Weighted clusters for a compass-type model on the bond-decorated triangular lattice

Spins 1/2 with Pauli matrices σ = (X, Y, Z) sit on the infinite triangular lattice with an extra site on every bond. Its 2D cell has four sites (A, B1 to B3), and B1(0,−1) is B1 shifted by (0,−1) cells. Each cell's six bonds are equivalent, with K = 1: x-bonds A–B1(0,−1), A–B2(1,0), A–B3; y-bonds A–B1, A–B2, A–B3(1,−1).
H = Σ K σᵞᵢσᵞⱼ counts each bond once. Here γ is the bond's own axis. Bound the ground-state energy per site, e.

Bounds are rounded outwards (lower ones down, upper ones up), and a tiny safety margin can shift even round values. Gaps and percentages come from the printed numbers.

Let k be the mean of ⟨σᵞσᵞ⟩ over the bonds. Then e = 1.5 k. A symmetry that permutes the bonds' axes permutes X, Y and Z with them, by a rotation that includes time reversal if the permutation is odd. A site's half of its bonds splits by axis into anticommuting sums, with norms (1.5, 1.5) at A and (0.5, 0.5) at B1. Their squares add, so e ≥ −(1/4)√(1.5² + 1.5²) − (3/4)√(0.5² + 0.5²) ≥ −1.0607.

Any state bounds e from above. These repeat a unit along the given cell vectors, perhaps with commuting or disjoint gates on top, so that interval arithmetic can evaluate them on the infinite lattice.
optimized unit | repeated by | e ≤
four unentangled spins | (1,0) (0,1) | −0.75 + 10⁻⁶
four spins with 6 commuting gates exp(−iθSᶻSᶻ), one a bond, in local axes | (1,0) (0,1) | −0.8471
one 12-site cluster | (1,1) (1,−2) | −0.8424
one 16-site cluster joined by four 4-site gates | (2,−2) (1,1) | −0.8569

For Anderson's cluster bound, spread one cell's total coupling, 6 for k, over the matching terms in a cluster, to make an operator W. Averaged over its symmetry copies, ⟨W⟩ = 4e in the ground state, so e ≥ λ/4 for its lowest eigenvalue λ. The weights can be tuned, and other terms added with weights that cancel over equivalent places, since neither changes that average. These are six of 49 clusters tried with tuned weights, each the best trade-off of bound and simplicity in its size range, except III, picked as a weaker contrast:
I, B1 with its two neighbours and two further sites: B1, A, A(0,1), B1(0,1), B1(0,−1)
II, a hexagon with one of its twelve neighbours: A, B1, A(0,1), B2(0,1), A(−1,1), B3, B1(−1,1)
III, A with its six neighbours: A, B1, B2, B3, B1(0,−1), B2(1,0), B3(1,−1)
IV, B1 with its two neighbours and six further sites: B1, A, A(0,1), B3, B2(1,0), B2(0,1), B3(1,0), A(1,0), A(−1,1)
V, B1 with its two neighbours and eight further sites: B1, A, A(0,1), B1(0,1), B1(0,−1), B3, B2(1,0), B2(0,1), B3(1,0), A(1,0), A(−1,1)
VI, a hexagon with six of its twelve neighbours: A, B1, A(0,1), B2(0,1), A(−1,1), B3, B2, B1(−1,0), B2(1,0), B3(1,0), B3(0,1), B1(−1,1)

The table has certified lower bounds on e, with the number of free weights in brackets. The gap is from a row's best bound to the best trial state's energy, relative to that energy's magnitude, 0.8569.
cluster | sites | bonds | equal weights | tuned weights | added pair terms | added four-site terms | gap | seconds
I | 5 | 4 | −1.0246 | −1.0001 (1) | −1.0001 (4) | none free | 17% | <0.1
II | 7 | 7 | −1.0054 | −0.9735 (6) | −0.9735 (46) | not run | 14% | 0.2
III | 7 | 6 | −1.0607 | none free | none free | none free | 24% | <0.1
IV | 9 | 10 | −0.9504 | −0.9416 (2) | −0.9416 (15) | not run | 9.9% | 0.2
V | 11 | 12 | −0.9847 | −0.9325 (3) | −0.9307 (25) | not run | 8.6% | 2
VI | 12 | 12 | −0.9448 | −0.9269 (1) | −0.9269 (12) | not run | 8.2% | 3
On VI, tuned weights close 20% of the gap from −0.9448 and added pair terms none. The 5 sites of I beat the 7 of III by 0.0606.

Number the sites of VI from 1 to 12. Each row's terms share its weight evenly.
for | terms | equal weight | mean in a ground state of that W | tuned weight
k | 1–2, 1–6, 2–3, 3–4, 4–5, 5–6 | 3 | −0.584 | 4.4
k | 1–7, 1–9, 3–10, 3–11, 5–8, 5–12 | 3 | −0.676 | 1.6
Equal weights let k be −0.676 on 1–7 but −0.584 on the equivalent 1–2. Tuning gives these two terms the weights 0.27 and 0.73, and both means become −0.618 in a mixture of the tuned W's lowest states. With these rounded weights, interval Cholesky factorization proves W ≥ −3.7074, so e ≥ −0.9269.

So −0.9269 ≤ e ≤ −0.8569, which is 0.1069 to 0.1769 below the unentangled state's −0.75. Diagonalizing 16 sites with periods (2,−2) (1,1) gives an uncertified −0.8754.